One qubit and three modes with transverse and longitudinal coupling

With Pauli matrices X, Y, Z and untruncated oscillators a, b and c, in units of a's quantum,
H = Z + a†a + b†b + 1.5c†c + 0.5X(a + a†) + X(b + b†) + 0.4Z(c + c†).
Bound the ground energy E from below, by sums of squares and by constraints on the ground state's moments.

Bounds are rounded outwards (lower ones down, upper ones up). Gaps and percentages come from the printed numbers, unless stated otherwise.

H is real and commutes with Z(−1)^(a†a + b†b). A Ritz state with up to 12 quanta gives E ≤ −1.647639, which is S ≈ 0.648 below the uncoupled level at −1.000. Dropping the squares A†A with A = 0.5X + a, A†A with A = X + b and 1.5A†A with A = (4/15)Z + c leaves −407/300 + Z, so E ≥ −2.3567, a gap of 1.1 S.

Any other squares A†A may be dropped too, if what remains acts on the qubit alone. Letting A combine a, a†, b, b†, c, c† and qubit operators of the same symmetry gives −1.8303, closing 74% of that gap. Further terms in A, the best pair first, with the runners-up in brackets:
Zb and Zb†: −1.7450, 86% closed (in their place, the pair with iYc would reach about −1.7757 and that with iYb −1.7825).
iYc and iYc†: −1.6965, 93% closed (in their place, the pair with Xc would reach about −1.6985 and that with iYb −1.7054).
Za and Za†: −1.6858, 95% closed (in their place, the pair with Xc would reach about −1.6920 and that with Zc −1.6965).

Pruned and rounded, such a certificate is H = R + Σ Qᵢⱼvᵢ†vⱼ, with Q positive semidefinite and given by its lower triangle:
v = (X, iY, a, a†, b, b†, Zb, Zb†, iYc, iYc†),
Q = [1.23; −0.539, 0.341; 0.387, −0.089, 0.967; 0.113, −0.089, 0, 0.033; 0.808, −0.274, −0.034, 0.014, 0.908; 0.109, −0.085, −0.014, 0.034, 0.005, 0.038; 0.066, −0.027, 0.038, 0.005, 0.039, 0.004, 0.005; −0.123, 0.11, −0.005, −0.038, −0.004, −0.039, −0.005, 0.049; −0.279, −0.051, −0.008, −0.048, −0.007, −0.088, −0.009, 0.007, 1.486; −0.121, 0.051, −0.048, −0.008, −0.088, −0.007, −0.007, 0.009, 0, 0.014].
Expanding reproduces H's terms with oscillators, for example:
Xa: 0.387 + 0.113 = 0.5
Xb: 0.808 + 0.109 − 0.027 + 0.11 = 1
Zc: 0.279 + 0.121 = 0.4
a†a: 0.967 + 0.033 = 1
b†b: 0.908 + 0.038 + 0.005 + 0.049 = 1
c†c: 1.486 + 0.014 = 1.5
c: −0.051 + 0.051 = 0
iYa: 0.089 − 0.089 = 0
iYb: −0.066 − 0.123 + 0.274 − 0.085 = 0
ab: −0.014 + 0.014 = 0
What remains is R = −1.705, so E ≥ −1.705. This short version closes 92% of the first gap.

Allowing every A that is linear in the oscillators is the same as minimizing ⟨H⟩ over moments of degree 2 with all ⟨A†A⟩ ≥ 0, and gives −1.6843. An eigenstate also has ⟨[H, O]⟩ = 0, which that optimum violates. Of the most violated cases, these four gain most, with shares from unrounded bounds:
[H, Xb] = −1 − Xb + 2iYb + 0.8i(Ybc + Yc†b) has the mean 0.11. Imposed alone, it closes 18% of what is left.
[H, Xa] = −0.5 − Xa + 2iYa + 0.8i(Yac + Yc†a) has the mean 0.054. Imposed alone, it closes 3.2% of what is left.
[H, iYb] = −Z + 2Xb − iYb − Zab − Za†b − 2(Zb² + Zb†b) + 0.8(Xbc + Xc†b) has the mean 0.10. Imposed alone, it closes 1.2% of what is left.
[H, iYa] = −0.5Z + 2Xa − iYa − Za² − Za†a − 2(Zab + Zb†a) + 0.8(Xac + Xc†a) has the mean 0.050. Imposed alone, it closes under 1% of what is left.
A ground state has ⟨O†[H, O]⟩ ≥ 0 as well, since O cannot lower its energy. The cases that limit the fourth moments are
O = a²: ⟨Xa†²a + 2a†²a²⟩ ≤ 0.
O = ab: ⟨Xa†b†a + 0.5Xa†b†b + 2a†b†ab⟩ ≤ 0.
O = ac: ⟨0.4Za†c†a + 0.5Xa†c†c + 2.5a†c†ac⟩ ≤ 0.
O = b²: ⟨2Xb†²b + 2b†²b²⟩ ≤ 0.
O = bc: ⟨0.4Zb†c†b + Xb†c†c + 2.5b†c†bc⟩ ≤ 0.
O = c²: ⟨0.8Zc†²c + 3c†²c²⟩ ≤ 0.

In the table O runs over the products whose commutator fits the degree, and ⟨Oᵢ†[H, Oⱼ]⟩ is a positive matrix.
constraints | moments | lower bound | gap/S | time
degree 2: squares | 31 | −1.6843 | 0.057 | 9 ms
and [H, O] | 31 | −1.6593 | 0.018 | 10 ms
and O†[H, O] | 31 | −1.6593 | 0.018 | 30 ms
degree 4: squares alone | 219 | −1.6843 | 0.057 | 0.1 s
and O†[H, O] for O = a², ab, ac, b², bc, c² | 219 | −1.6504 | 0.0043 | 0.1 s
and [H, O] | 219 | −1.64824 | 9.3e-4 | 0.1 s
and O†[H, O] | 219 | −1.647677* | 5.9e-5 | 0.2 s
*Proved, but the solver was too inaccurate to tell whether these constraints give more.
Squares of degree 4 alone gain nothing, as their quartic terms cannot cancel. The solver's residuals are bounded with the ground state's ‖aᵏψ‖ ≤ 0.5ᵏ, ‖bᵏψ‖ ≤ 1 and ‖cᵏψ‖ ≤ (4/15)ᵏ, which follow from taking those powers for O. Maximizing ⟨H⟩ under the last row's constraints gives E ≤ −1.64747 with no trial state.

With ⟨H⟩ held below the Ritz bound, the sixth row encloses these moments of the equal mixture of ground states:
moment | first row's optimum (uncertified) | proved
⟨Z⟩ | −0.590 | [−0.624, −0.617]
⟨Xa⟩ | −0.346 | [−0.307, −0.303]
⟨Xb⟩ | −0.692 | [−0.614, −0.607]
⟨Zc⟩ | −0.139 | [−0.150, −0.147]
⟨a²⟩ | 0.173 | [0.151, 0.154]
⟨a†a⟩ | 0.140 | [0.112, 0.116]
⟨b†b⟩ | 0.562 | [0.451, 0.461]
⟨c†c⟩ | 0.029 | [0.031, 0.033]